11 repelling beads joined by 10 springs into a tree

Classical beads a to k move in three dimensions. Each of the springs ab, bc, bk, cd, de, di, dj, ef, eg, eh has the energy r²/2, and each of the 55 pairs of beads adds 1/r², r being their distance. Springs can cross. Enclose the lowest energy E₀.

Bounds are rounded outwards (lower ones down, upper ones up), the best c down, and energies in other dimensions up. Unless stated otherwise, gaps come from the printed bounds, and shares of the gap are rounded so that they add up.

For any w > 0, 1/r² ≥ m(w) − wr²/2 with m = √(2w), and equality at w = 2/r⁴. Giving each pair a weight w leaves Σ m(w) plus a quadratic form in the positions, with the matrix Ω = L − L(w), where L is the springs' graph Laplacian and L(w) that of the weights. So Ω ⪰ 0 proves E₀ ≥ Σ m(w).

Equal weights. The degrees are 1, 3, 2, 4, 4, 1, 1, 1, 1, 1, 1, and det(λ − L) = λ(λ − 1)⁴(λ⁶ − 16λ⁵ + 94λ⁴ − 246λ³ + 274λ² − 106λ + 11). Its lowest nonzero root, 0.16303, must cover the eigenvalue 11w of L(w), so w = 0.01482 (rounded down) and E₀ ≥ 9.46.

Paths. There are 10, 16, 14, 9, 6 pairs at graph distances D = 1, 2, 3, 4, 5. Try w = c/D⁴. By Cauchy–Schwarz a pair's r² is at most D times the sum of r² along a shortest path, so it loads each spring there by c/D³, shared equally among such paths. The loads, divided by c, are
de: 1 + 6/8 + 10/27 + 5/64 + 6/125 = 2.2465
cd: 1 + 4/8 + 8/27 + 9/64 + 6/125 = 1.9849
bc: 1 + 3/8 + 5/27 + 9/64 + 6/125 = 1.7488
di dj: 1 + 3/8 + 4/27 + 2/64 = 1.5544
ef eg eh: 1 + 3/8 + 3/27 + 1/64 + 2/125 = 1.5177
ab bk: 1 + 2/8 + 1/27 + 3/64 + 3/125 = 1.3579
Loads up to 1 keep Ω ⪰ 0, so c ≈ 0.4451. The unrounded c gives m ≈ 0.9435, 0.2359, 0.1048, 0.0590, 0.0377 and E₀ ≥ 15.43. Testing Ω directly allows c = 0.5814, for 17.63.

Free weights. E is convex in the Gram matrix of the beads, so its minimum in 10 dimensions is easy to find, and its unrounded distances give the best w, here rounded down.
pairs | D | r | w | m | r in 3D
ab bk | 1 | 1.303 | 0.693 | 1.1773 | 1.30
bc | 1 | 1.423 | 0.487 | 0.9869 | 1.42
cd | 1 | 1.516 | 0.378 | 0.8695 | 1.52
de | 1 | 1.634 | 0.28 | 0.7483 | 1.64
di dj | 1 | 1.362 | 0.581 | 1.0780 | 1.36
ef eg eh | 1 | 1.363 | 0.579 | 1.0761 | 1.36–1.37
ac ck | 2 | 2.449 | 0.0556 | 0.3335 | 2.45
ak | 2 | 2.059 | 0.111 | 0.4712 | 2.05
bd | 2 | 2.938 | 0.0268 | 0.2315 | 2.94
ce | 2 | 2.843 | 0.0306 | 0.2474 | 2.87
ci cj | 2 | 2.253 | 0.0776 | 0.3940 | 2.24
df dg dh | 2 | 2.575 | 0.0454 | 0.3013 | 2.59–2.61
ei ej | 2 | 2.440 | 0.0564 | 0.3359 | 2.46
fg fh gh | 2 | 2.080 | 0.106 | 0.4604 | 2.06–2.07
ij | 2 | 2.103 | 0.102 | 0.4517 | 2.09
ad dk | 3 | 3.875 | 0.00886 | 0.1331 | 3.88
be | 3 | 4.188 | 0.00649 | 0.1139 | 4.22
bi bj | 3 | 3.484 | 0.0135 | 0.1643 | 3.46
cf cg ch | 3 | 3.648 | 0.0112 | 0.1497 | 3.49–4.05
fi fj gi gj hi hj | 3 | 3.235 | 0.0182 | 0.1908 | 3.00–3.70
ae ek | 4 | 5.070 | 0.00302 | 0.0777 | 5.10
ai aj ik jk | 4 | 4.351 | 0.00558 | 0.1056 | 4.08–4.57
bf bg bh | 4 | 4.902 | 0.00346 | 0.0832 | 4.67–5.45
af ag ah fk gk hk | 5 | 5.736 | 0.00184 | 0.0607 | 5.29–6.33
Ω has the diagonal 0.112, 1.056, 0.804, 1.999, 1.827, 0.109, 0.109, 0.109, 0.104, 0.104, 0.112, and exact elimination finds only the positive pivots 0.112, 0.214, 0.169, 0.258, 0.631, 0.002, 0.002, 0.0009, 0.001, 0.0004. So E₀ ≥ 19.651. Weights of 14 digits (0.02 s) give 19.670, and with the best of 150 descents in 3D,
19.670 ≤ E₀ ≤ 19.707.

Relative to the upper bound, the gap is 52% with equal weights, 22% with paths, 11% with the best c and 0.19% with free weights. The relaxed optimum spans 6 dimensions (numerically), with Σx² = 47.1, 6.34, 2.21, 2.16, 2.16, 2.12 along its principal axes. The trial has Σx² = 48.5, 7.81, 6.42. Of the gap, from unrounded values, 0.7% is the quadratic form Ω, and the tangents lose 99.3%, led by the rows of fi (58.0%), cf (12.5%) and af (11.1%). The best energies found in 1D (38.360) and in 2D (20.135) obey the same bound.